Ground-state bootstrap of a loop of three Josephson junctions

Superconducting islands 1 and 2 and the ground, 0, are joined by the junctions 1–0, 1–2 (two pairs at a time) and 2–0 (area 0.75). A junction of the default area, 1, has capacitance C and Josephson energy 0.5, in units of e²/2C. A further capacitance 0.5C joins each of 1–0 and 2–0. H = 4nᵀc⁻¹n + V, where c is the capacitance matrix in units of C, nⱼ = −i ∂/∂φⱼ counts Cooper pairs, with no cut-off, and
  V = −0.5 cos φ₁ − 0.375 cos φ₂ − 0.5 cos(2φ₁ − 2φ₂).
Bound the ground energy E₀ on both sides.

Bounds, including derived ones, are rounded outwards (lower ones down, upper ones up). Gaps and growth factors come from the printed numbers, and keep two significant digits.

Here c = [2.5, −1; −1, 2.25], so the charging energy is (72n₁² + 64n₁n₂ + 80n₂²)/37. The ground state is invariant under (φ₁, φ₂) → (−φ₁, −φ₂). For an angle θ, write i[H, θ] = 2κm with [θ, m] = i, and V′ = i[m, V]. The stationarity of m sin tθ is the recursion 2κt⟨m cos tθ m⟩ = ⟨V′ sin tθ⟩ − ½κt³⟨cos tθ⟩. For instance, at t = 1:
  θ = 2φ₁ − 2φ₂: κ = 352/37, m = (5n₁ − 6n₂)/22, V′ = (10 sin φ₁ − 9 sin φ₂ + 44 sin(2φ₁ − 2φ₂))/88
    ⟨m cos θ m⟩ = (1628 + 333⟨cos(2φ₁ − φ₂)⟩ + 370⟨cos(φ₁ − 2φ₂)⟩ − 30976⟨cos(2φ₁ − 2φ₂)⟩ − 370⟨cos(3φ₁ − 2φ₂)⟩ − 333⟨cos(2φ₁ − 3φ₂)⟩ − 1628⟨cos(4φ₁ − 4φ₂)⟩)/123904
  θ = φ₁: κ = 72/37, m = (9n₁ + 4n₂)/9, V′ = (9 sin φ₁ + 3 sin φ₂ + 10 sin(2φ₁ − 2φ₂))/18
    ⟨m cos θ m⟩ = (333 − 1296⟨cos φ₁⟩ − 333⟨cos 2φ₁⟩ − 111⟨cos(φ₁ + φ₂)⟩ + 111⟨cos(φ₁ − φ₂)⟩ + 370⟨cos(φ₁ − 2φ₂)⟩ − 370⟨cos(3φ₁ − 2φ₂)⟩)/5184
  θ = φ₂: κ = 80/37, m = 0.4n₁ + n₂, V′ = 0.2 sin φ₁ + 0.375 sin φ₂ − 0.6 sin(2φ₁ − 2φ₂)
    ⟨m cos θ m⟩ = (555 − 3200⟨cos φ₂⟩ − 296⟨cos(φ₁ + φ₂)⟩ + 296⟨cos(φ₁ − φ₂)⟩ − 555⟨cos 2φ₂⟩ + 888⟨cos(2φ₁ − φ₂)⟩ − 888⟨cos(2φ₁ − 3φ₂)⟩)/12800

For a real periodic F, H is the local energy ε = (H exp F)/exp F plus a positive form in the operators ∂ⱼ − ∂ⱼF. Take
  F = 0.21 cos φ₁ + 0.16 cos φ₂ + 0.05 cos(2φ₁ − 2φ₂)
  ∂₁F = −0.21 sin φ₁ − 0.1 sin(2φ₁ − 2φ₂)
  ∂₂F = −0.16 sin φ₂ + 0.1 sin(2φ₁ − 2φ₂)
  ε = (−15258 − 16900 cos φ₁ − 5375 cos φ₂ + 7938 cos 2φ₁ + 5376 cos(φ₁ + φ₂) − 5376 cos(φ₁ − φ₂) + 5120 cos 2φ₂ − 3840 cos(2φ₁ − φ₂) − 4200 cos(φ₁ − 2φ₂) − 4500 cos(2φ₁ − 2φ₂) + 4200 cos(3φ₁ − 2φ₂) + 3840 cos(2φ₁ − 3φ₂) + 2200 cos(4φ₁ − 4φ₂))/185000
A sum of squares proves ε ≥ −0.25, so E₀ ≥ −0.25.

At level L, an operator O combines products of up to L of V's exponentials, and of up to L − 1 with one nⱼ. Every state has ⟨O†O⟩ ≥ 0, and the ground state is stationary and has ⟨O†[H, O]⟩ ≥ 0 too. The least and greatest ⟨H⟩ that they allow bound E₀, by exactly checked semidefinite duals. The gap is from the lower bound to the best trial energy, relative to the energy gained from V, −E₀ ≈ 0.109.

L | operators | lower, from ⟨O†O⟩ alone | lower | upper | gap | seconds
1 | 9 | −0.2562 | −0.1376 | none | 0.27 | 0.08
2 | 39 | −0.1097 | −0.108614 | 1.2245 | 2.9×10⁻⁴ | 0.6
3 | 103 | −0.1085862 | −0.108582520 | 0.6696 | 9.2×10⁻⁹ | 15

Trial states give E₀ ≤ −0.0947 (a product state) and E₀ ≤ −0.108582519 (all |nⱼ| ≤ 15). The bootstrap's upper bound can't pass about 0.36, the ground energy with n shifted by (0.5, 0.5), whose commutators are the same. With constraints left out at level 2:

restriction | lower | distance from the best trial energy grows by
no exponential multiplies an nⱼ | −0.1101 | ×48
only multiples of one term's angle | −0.1102 | ×51
no product of two exponentials | −0.1125 | ×120
no new operator uses 2φ₁ − 2φ₂ | −0.1102 | ×51
no new operator uses φ₁ | −0.1134 | ×150

The constraints bound other means too. The last two columns are uncertified.

mean of | certified at level 2, with ⟨H⟩ ≤ the trial energy | an optimum of ⟨O†O⟩ ≥ 0 at level 1 | product state
cos φ₁ | [0.2454, 0.2482] | 0.42 | 0.24
cos(2φ₁ − 2φ₂) | [0.05343, 0.05413] | 0.19 | 0.00029
cos φ₂ | [0.1722, 0.1748] | 0.38 | 0.17
n₁² | [0.03673, 0.03748] | 0.063 | 0.031
n₁n₂ | [−0.00651, −0.00625] | −0.021 | 0 within 10⁻⁴
n₂² | [0.02085, 0.02138] | 0.049 | 0.015

O = −sin φ₁ + 0.2 sin φ₂ has zero mean, ⟨O[H, O]⟩ ≤ 1.025 and ⟨O²⟩ ≥ 0.5, so E₁ − E₀ ≤ 2.050 (diagonalization gives 1.888). Second-order perturbation theory gives −0.10989, which is provably too low.